Three proposed lower bounds for masses 1, 1 and 4 and charges −1, −1 and 1

In the 3D continuum (ħ = 1), three particles with masses 1, 1 and 4 and charges −1, −1 and 1 have
H = p₁²/2 + p₂²/2 + p₃²/8 + 1/r₁₂ − 1/r₁₃ − 1/r₂₃.
E is the bottom of the spectrum at zero total momentum, with no exchange symmetry imposed.
Test these claims.
(a) Particle 1 has at least −0.4, and screens particle 2's attraction from 1 to 0, so E ≥ −0.4.
(b) Give each attracted particle half of p₃²/8, for reduced masses 8/9 and 8/9, and drop the repulsion: E ≥ −(8/9)·1²/2 − (8/9)·1²/2.
(c) With reduced masses 0.8 and 0.8, the cross term p₁·p₂ vanishes for s orbitals and the repulsion is positive, so E ≥ −0.4 − 0.4.

Final and intermediate bounds are rounded outwards (lower ones down, upper ones up), with their coefficients rounded in the safe direction. Gaps come from the printed bounds.

1. A trial state. Any state's mean energy bounds E from above. Put r₁₂ = x + y, r₁₃ = x + z, r₂₃ = y + z, with volume r₁₂r₁₃r₂₃ dx dy dz. For the weight exp(−αx − βy − γz), let Π = αβγ. In units of 1/Π³, the overlap (the integral of 1) is 2(α + β + γ)(αβ + αγ + βγ) − 4Π, and the integral of 1/r₁₂ is 2α²β² + (α + β + γ)Π. By parts, ψ = e^(−F) has ⟨p²⟩ = ⟨∇²F⟩/2. Between two exponentials with exponents a, b and a′, b′ at a particle, its p² gives (a + b)(a′ + b′) − (ab′ + a′b)(1 − cos θ), with θ the angle there, and the integral of 1 − cos θ₁ is 4α²(β + γ). Take ψ = φ + χ, with φ = exp(−3r₁₃ − r₂₃) and χ = exp(−r₁₃ − 3r₂₃).
φ² has (α, β, γ) = (6, 2, 8), Π = 96 and overlap 2·16·76 − 4·96 = 2048. 1/r₁₂ gives 2·12² + 1536 = 1824, 1/r₁₃ gives 2·48² + 1536 = 6144 and 1/r₂₃ gives 2·16² + 1536 = 2048.
Then p₁² gives 3·6144 = 18432, p₂² gives 2048 and p₃² gives 3·6144 + 2048 = 20480. The kinetic energy is (1/2)·18432 + (1/2)·2048 + (1/8)·20480 = 12800 and the net attraction is −1824 + 6144 + 2048 = 6368.
φχ has (α, β, γ) = (4, 4, 8), Π = 128 and overlap 2·16·80 − 4·128 = 2048. 1/r₁₂ gives 2·16² + 2048 = 2560, 1/r₁₃ gives 2·32² + 2048 = 4096 and 1/r₂₃ gives 2·32² + 2048 = 4096. The three 1 − cos θ give 768, 768 and 2048.
Then p₁² gives 3·2048 = 6144, p₂² gives 3·2048 = 6144 and p₃² gives 16·2048 − 10·2048 = 12288. The kinetic energy is (1/2)·6144 + (1/2)·6144 + (1/8)·12288 = 7680 and the net attraction is −2560 + 4096 + 4096 = 5632.
χ² mirrors φ², so φχ counts with the relative weight (3/4)³ = 27/64. The sums are about 2912 for the norm, 16040 for the kinetic energy and 8744 for the attraction.
Multiplying the exponents by λ gives ⟨H⟩ ≤ 5.5083λ² − 3.0027λ. At λ ≈ 0.2726, E ≤ −3.0027²/(4·5.5083) ≤ −0.4092.

2. A bound that holds. Dropping p₃²/8 leaves the masses 1 and 1 around a fixed centre. Without 1/r₁₂ the ground state is exp(−r₁₃ − r₂₃), at −1/2 − 1/2 = −1, and the next level is 3/8 higher. The bare ground state has ⟨r₁₂⟩ = 35/16, so by Cauchy–Schwarz 1/r₁₂ is at least 1/(35/16) times its projector. That lifts this one state and leaves the next level where it is.
E ≥ −1 + min(1/(35/16), 3/8) = −0.625.

3. The claims.
(a) comes to −0.4, and is false: the trial state lies at least 0.0092 below it. By Newton's theorem 1/r₂₃ is the most that a spherical cloud can repel, so this is an upper bound.
(b) comes to −0.8889 (rounded down), and is sound. The two atoms don't commute, but a sum of operators is at least the sum of their minima.
(c) comes to −0.8. That's true, as E ≥ −0.625, but the argument fails. The term (1/4)p₁·p₂ takes both signs, and a correlated state can make it negative.

Result: −0.625 ≤ E ≤ −0.4092. Relative to the trial state's total binding, 0.4092, the gaps are 52.7% (Bazley) and 117% (claim (b)).